A band-filling lower bound for the Kondo lattice model on the chain at n = 7/8

Spin-½ electrons move on an infinite one-dimensional lattice. Each site i also has a localized spin ½, labelled i′. The bonds are j–(j+1). Each site has two bonds.

  H = −Σ_bonds t T_ij + Σ_sites J_K S_i·S_i′,

with T_ij = Σ_σ (c†_iσ c_jσ + h.c.), n_i = n_i↑ + n_i↓ and S_i the spin at i. Here t = 1 and J_K = 0.5. There are n = 7/8 electrons per site, and e is the ground-state energy per site. How well does Pauli's principle for composite fermions bound e?

Bounds are rounded outwards (lower ones down, upper ones up). Gaps and percentages come from the printed numbers.

All sites are equivalent, so a ground state averaged over lattice symmetries and spin rotations has ⟨n_iσ⟩ = 7/16. Let F_i = (S_i′·σ)c_i, with σ the Pauli matrices, and y = S_i·S_i′. Summed over spin, c†F = 2y and F†F = (3/4)n_i − 2y. The mean anticommutators are 1 for c and 3/4 − 2⟨y⟩ for F, with no cross term, and ⟨y⟩ ≥ −21/32 makes the latter at most 33/16. For any μ and λ, H − (μ − 3λ/4)N is a quadratic form in (c, F), and each level ε of the hopping matrix gives it the block [[ε − μ, 0.125 + λ/2], [0.125 + λ/2, λ]]. Since 0 ≤ A†A ≤ {A, A†} for any sum A of these operators, the matching block of occupations lies between 0 and diag(1, 33/16). Its least energy f is the sum of the negative eigenvalues of that diagonal matrix times the form's block. They solve E² − τE + D = 0, with τ the product's trace and D its determinant. With both spins,
  e ≥ 0.875μ − (21/32)λ + 2 avg f(ε),
where avg is the mean over the levels.

The band is ε = −2 cos k. Let w sum the products of t over the walks of j steps from the origin to each site. By j:
    1: 1 on (−1), (1). Σw² = 2.
    2: 2 on (0); 1 on (−2), (2). Σw² = 6.
    3: 3 on (−1), (1); 1 on (−3), (3). Σw² = 20.
    4: 6 on (0); 4 on (−2), (2); 1 on (−4), (4). Σw² = 70.
    5: 10 on (−1), (1); 5 on (−3), (3); 1 on (−5), (5). Σw² = 252.
    6: 20 on (0); 15 on (−2), (2); 6 on (−4), (4); 1 on (−6), (6). Σw² = 924.
The moment M_j = avg ε^j is (−1)^j w at the start, and M_2j = Σw². So M_2 = 2, M_4 = 6, M_6 = 20 and M_8 = 70, and odd ones vanish.

A site's |t| add up to 2, so x = ε/2 lies in [−1, 1], and any polynomial p(x) ≤ f there gives a bound. It suffices that p ≤ 0, p ≤ τ and p² − τp + D ≥ 0, which exact root isolation confirms. The mean of x^j is M_j/2^j.
  μ = −0.2, λ = 0: τ = ε + 0.2, D = −33/1024, p = −0.679x² + 0.864x − 0.298, and −0.175 + 2(−0.298 − 0.679 × 0.5) gives e ≥ −1.4500.
  μ = −0.3, λ = 0: τ = ε + 0.3, D = −33/1024, p = 0.359x⁴ + 0.168x³ − 1.074x² + 0.685x − 0.153, and −0.2625 + 2(−0.153 − 1.074 × 0.5 + 0.359 × 0.375) gives e ≥ −1.3733.
  μ = −0.3, λ = 0: τ = ε + 0.3, D = −33/1024, p = −0.403x⁶ − 0.262x⁵ + 0.988x⁴ + 0.516x³ − 1.344x² + 0.591x − 0.115, and −0.2625 + 2(−0.115 − 1.344 × 0.5 + 0.988 × 0.375 − 0.403 × 0.3125) gives e ≥ −1.3474.
For the last, with each entry rounded from its exact value:
ε | τ | D | roots | f | p
−2 | −1.700 | −0.032 | −1.719, 0.019 | −1.719 | −1.719
−1.5 | −1.200 | −0.032 | −1.226, 0.026 | −1.226 | −1.229
−1 | −0.700 | −0.032 | −0.743, 0.043 | −0.743 | −0.747
−0.5 | −0.200 | −0.032 | −0.305, 0.105 | −0.305 | −0.351
0 | 0.300 | −0.032 | −0.084, 0.384 | −0.084 | −0.115
0.5 | 0.800 | −0.032 | −0.038, 0.838 | −0.038 | −0.040
1 | 1.300 | −0.032 | −0.024, 1.324 | −0.024 | −0.044
1.5 | 1.800 | −0.032 | −0.018, 1.818 | −0.018 | −0.031
2 | 2.300 | −0.032 | −0.014, 2.314 | −0.014 | −0.029

Upper bounds come from trial states. Uncorrelated sites, filled at random so as to minimize just the on-site terms, have energy −21/64. A Fermi sea among frozen local spins (hardly any net spin) gives e ≤ −1.2545. Matrix-product states of bond dimension 16, 40 and 100 give e ≤ −1.2616, −1.2675 and −1.2689. A gap is the distance from a lower bound to −1.2689, relative to the energy −21/64 + 1.2689 ≈ 0.9408 gained over the uncorrelated sites.

Higher degrees use longer walks:
highest degree allowed | μ | λ | lower bound | gap | seconds
2 | −0.2 | 0 | −1.4500 | 19% | 0.2
4 | −0.3 | 0 | −1.3733 | 11% | 0.2
6 | −0.3 | 0 | −1.3474 | 8.3% | 0.2
8 | −0.4 | 0.01 | −1.3249 | 6.0% | 0.3
12 | −0.4 | 0.01 | −1.3164 | 5.0% | 0.3
16 | −0.39 | 0.01 | −1.3147 | 4.9% | 0.5
24 | −0.39 | 0.01 | −1.3141 | 4.8% | 0.9

Bounding the two parts of H separately gives −1.2521 for the free band (at degree 24) and −21/64 for the on-site term, or −1.5803 together, a gap of 33%. The table's last row closes 85% of that. With λ = 0, which leaves out the identity for F†F, degree 24 gives −1.3233 in place of −1.3141.

Anderson's bound instead spreads one cell of H − μN over equivalent terms of an operator h on the sites 0 1 2 3, numbered from 1, and takes its lowest level over all particle numbers. The best weights, at μ = −0.59, round to
  h = −0.52(T_12 + T_34)/2 − 0.48 T_23 + 0.04(S_1·S_1′ + S_4·S_4′)/2 + 0.46(S_2·S_2′ + S_3·S_3′)/2 + 0.17(n_1 + n_4)/2 + 0.42(n_2 + n_3)/2.
With 0, 1, 2, … electrons the lowest levels are about 0.00, −0.51, −0.836, −0.857, −0.855, −0.66, −0.42, 0.28, 1.18. The proved minimum gives e ≥ −0.8570 − 0.59 × 0.875 ≥ −1.3733. A separate certificate, not shown, has less rounded coefficients, and its own minimum over all particle numbers gives −1.3721.
Below, J_K varies, and new upper bounds are from mean-field states.
J_K | separate parts | degree 24 | cluster | upper bound
0.125 | −1.3341 | −1.2573 | −1.3505 | −1.2489
0.25 | −1.4161 | −1.2719 | −1.3555 | −1.2502
0.5 | −1.5803 | −1.3141 | −1.3721 | −1.2689
1 | −1.9083 | −1.4592 | −1.4442 | −1.2713
2 | −2.5646 | −1.8878 | −1.8054 | −1.3344
The cluster beats the degree-24 bound at J_K = 1 and 2.

Result: −1.3141 ≤ e ≤ −1.2689, a gap of 4.8%. The lower bound comes from band filling at degree 24, by a separate certificate that is not shown. The best mean-field energy found, −1.2545, is too high by 0.0144 to 0.0596.